Two atoms in a one-dimensional trap with a point barrier

Atoms A and B of masses 4 and 3 move on a continuous line, each in a harmonic trap with ħ = ω = 1, at whose centre sits a fixed point barrier C. Pairs repel by gδ(x − x′), with g(AB) = 2, g(AC) = 2 and g(BC) = 3. E is the third level of odd parity.

Bounds are rounded outwards (lower ones down, upper ones up). Gaps come from the printed numbers.

In mass-scaled coordinates this is a plane oscillator, where a pair of reduced mass μ makes a δ line of strength γ = g√μ: 2√(12/7) = 2.6186 for AB, 2√4 = 4.0000 for AC and 3√3 = 5.1962 for BC. Each ordering fills a wedge of angle φ, with cos²φ = (12/7) × 4/4² = 3/7 (49.11°) for BAC, cos²φ = (12/7) × 3/3² = 4/7 (40.89°) for ABC and φ = 90° for ACB. Free levels are 2, 2, 4, 4, 4, 4, 6, 6, …, and hard cores on all three pairs give 3 + 180°/90.00° in ACB, so 4 ≤ E ≤ 5.

Weinstein weakens each line by letting it act on only n Hermite modes. With G their free resolvent, each negative eigenvalue of 1/γ + G(ε) is a level lifted above ε. One mode for each line lifts this level by less than 0.01.

Rayleigh–Ritz with polynomials in each wedge's polar coordinates gives upper bounds. Gaps are relative to the shift from 4, about 0.708.
n | trial functions | lower | upper | gap | time
1 | hard cores | 4.00 | 5.00 | 141% | 0.11 s
2 | hard cores | 4.70 | 5.00 | 42% | 0.20 s
4 | 60 | 4.70798 | 4.70816 | 0.025% | 0.25 s
8 | 126 | 4.70798965 | 4.70799042 | 0.00011% | 0.28 s
So 4.70798965 ≤ E ≤ 4.70799042. Eight modes give 4.641 without AB (whose trial ⟨V⟩ is 0.007), 4.160 without AC (whose trial ⟨V⟩ is 0.090) and 4.190 without BC (whose trial ⟨V⟩ is 0.162).

The same methods enclose the other low levels of this symmetry.
level | free | bounds (lower at n = 8) | all cores hard
lowest | 2 | [2.776317, 2.776318] | 1 + 180°/90.00° ≈ 3.000 in ACB
second | 2 | [3.804571, 3.804653] | 1 + 180°/49.11° ≈ 4.665 in BAC
fourth | 4 | [4.759231, 4.759234] | 1 + 360°/90.00° ≈ 5.000 in ACB
fifth | 4 | [4.874920, 4.874923] | 1 + 180°/40.89° ≈ 5.402 in ABC
sixth | 4 | [5.69652, 5.69692] | 3 + 180°/49.11° ≈ 6.665 in BAC

Scaling all couplings:
g(AB), g(AC), g(BC) | lower at n = 16 | upper
0.2, 0.2, 0.3 | 4.1284456 | 4.1284457
1, 1, 1.5 | 4.5001294 | 4.5001296
4, 4, 6 | 4.8483270 | 4.8483272
20, 20, 30 | 4.9689146 | 4.9689148